Temple's bound with a proved gap for a 14-site piece of the square lattice in the Hubbard model

The sites, with one orbital each, lie on a square grid:

     1   2   3   4
 5   6       7   8
     9  10  11
    12  13  14

The 17 nearest-neighbour bonds are 1–2–3–4, 5–6, 7–8, 9–10–11, 12–13–14, 1–6, 3–7, 4–8, 6–9, 7–11, 9–12, 10–13 and 11–14. The Hamiltonian is H = −Σ tᵢⱼhᵢⱼ + U Σ nᵢ↑nᵢ↓, where hᵢⱼ = Σσ (c†ᵢσ cⱼσ + h.c.) hops along a bond. The hopping tᵢⱼ is −0.2 on the diagonals 1–5, 2–6, 2–7, 3–8, 4–7, 5–9, 6–10, 7–10, 8–11, 9–13, 10–12, 10–14 and 11–13, and 1 on the other bonds, with U = 4.

With four electrons and total spin 0, this finite lattice model has 3,185 multiplets, with energies E₀ ≤ E₁ ≤ …. We bound E₀ from both sides, using only products of the Hamiltonian with vectors.

Bounds are rounded outwards: lower ones (including Temple's ρ) down, and upper ones (the mean energies) up. Differences and percentages come from the printed numbers.

Temple's inequality says that a state with mean energy m and variance σ² gives E₀ ≥ m − σ²/(ρ − m), provided that m < ρ ≤ E₁. It follows from ⟨(H − E₀)(H − ρ)⟩ ≥ 0. A Ritz value for E₁ is an upper bound, so it can't serve as ρ. But the repulsion is positive, so no level Eⱼ falls as U grows, and at U = 0 all are known. The one-electron levels are −2.2494, −1.9821, −1.7186, −1.1094, −1.0410, −0.6944, −0.2914, −0.1951, 0.2065, 0.7393, 0.9628, 1.9822, 2.3757 and 3.0148. Listing their occupations from the lowest up, the free singlets begin:

level | occupations | energy
E₀ | 22 | −8.4630
E₁ | 211 | −8.1995
E₂ | 202 | −7.9360
E₃ | 121 | −7.9322
E₄ | 112 | −7.6687
E₅ | 2101 | −7.5903

The free E₁ gives ρ = −8.200, but at U = 4 the best trial state has m = −7.714449, which is above it. So start from E₅ ≥ −7.591 and raise U in steps, with the start and the steps planned from the numerical low spectrum up to the final U. Eⱼ ≥ x means that at most j levels lie below x, so finding i of them in a window under x leaves at most j − i below the window, there and at all larger U. Residuals verify each value to 10⁻⁴ (0.08 s in all, without the planning).

U | known | eigenvalues found below that | conclusion
0.2 | E₅ ≥ −7.591 | −7.5973 | E₄ ≥ −7.598
1.05 | E₄ ≥ −7.598 | −7.6044, −7.6454 | E₂ ≥ −7.646
3.8 | E₂ ≥ −7.646 | −7.6518 | E₁ ≥ −7.652

So ρ = −7.652 is valid at U = 4, whereas such a chain from E₂ or E₄ is estimated to end near −7.94 or −7.72. The trial states are Lanczos vectors grown from the free ground singlet, which has Σ⟨nᵢ↑nᵢ↓⟩ = 0.001 + 0.007 + 0.090 + 0.028 + 0.000008 + 0.002 + 0.058 + 2×0.018 + 0.035 + 0.047 + 0.025 + 0.041 + 0.010 ≈ 0.380, and so m ≈ −8.4630 + 4×0.380. The tridiagonal matrix begins with −6.94, 0.67, 2.54, 5.88, 2.04 on its diagonal and 2.19, 3.50, 6.19, 5.14 beside it. Lehmann's bound is Temple's for the vector of the same Krylov space that makes it highest. Widths are shares of the 0.771 that m gains in all.

Lanczos steps | m ≥ E₀ | σ² | ρ − m | Temple | width | Lehmann | width
0 | −6.943 | 4.81 | −0.709 | no bound | – | no bound | –
1 | −7.529 | 0.818 | −0.123 | no bound | – | no bound | –
2 | −7.621 | 0.394 | −0.031 | no bound | – | no bound | –
3 | −7.66388 | 0.119 | 0.01188 | −17.7 | 1302% | −16.2 | 1107%
4 | −7.6809 | 0.0794 | 0.0289 | −10.43 | 357% | −9.32 | 213%
6 | −7.699 | 0.0268 | 0.047 | −8.27 | 74% | −7.96 | 34%
8 | −7.706 | 0.0122 | 0.054 | −7.94 | 30% | −7.790 | 11%
10 | −7.7098 | 0.00526 | 0.0578 | −7.801 | 12% | −7.742 | 4.2%
12 | −7.711 | 0.00210 | 0.059 | −7.747 | 4.7% | −7.724 | 1.7%
15 | −7.7120 | 0.00135 | 0.0600 | −7.735 | 3.0% | −7.7167 | 0.61%
20 | −7.7135 | 0.001566 | 0.0615 | −7.739 | 3.3% | −7.7151 | 0.21%
25 | −7.71431 | 0.000304 | 0.06231 | −7.7192 | 0.63% | −7.71475 | 0.057%
30 | −7.71443 | 0.000030 | 0.06243 | −7.71492 | 0.064% | −7.71456 | 0.017%
40 | −7.714449 | 0.000000025 | 0.062449 | −7.714450 | 0.00013% | −7.714450 | 0.00013%

Taking E₀ ≈ −7.714449, after 10 steps the upper bound is off by 0.0046 and Temple's by 0.087. The inequality allows the admixed states to sit at ρ, 0.0624 above E₀, while their typical excitation energy σ²/(m − E₀) is 0.00526/0.0046 ≈ 1.1. The numerical E₁ ≈ −7.638 in place of ρ would narrow Temple's last bracket by a factor of 1.22. Temple's result is −7.714450 ≤ E₀ ≤ −7.714449. This singlet is nondegenerate, with the next at least 0.062449 higher.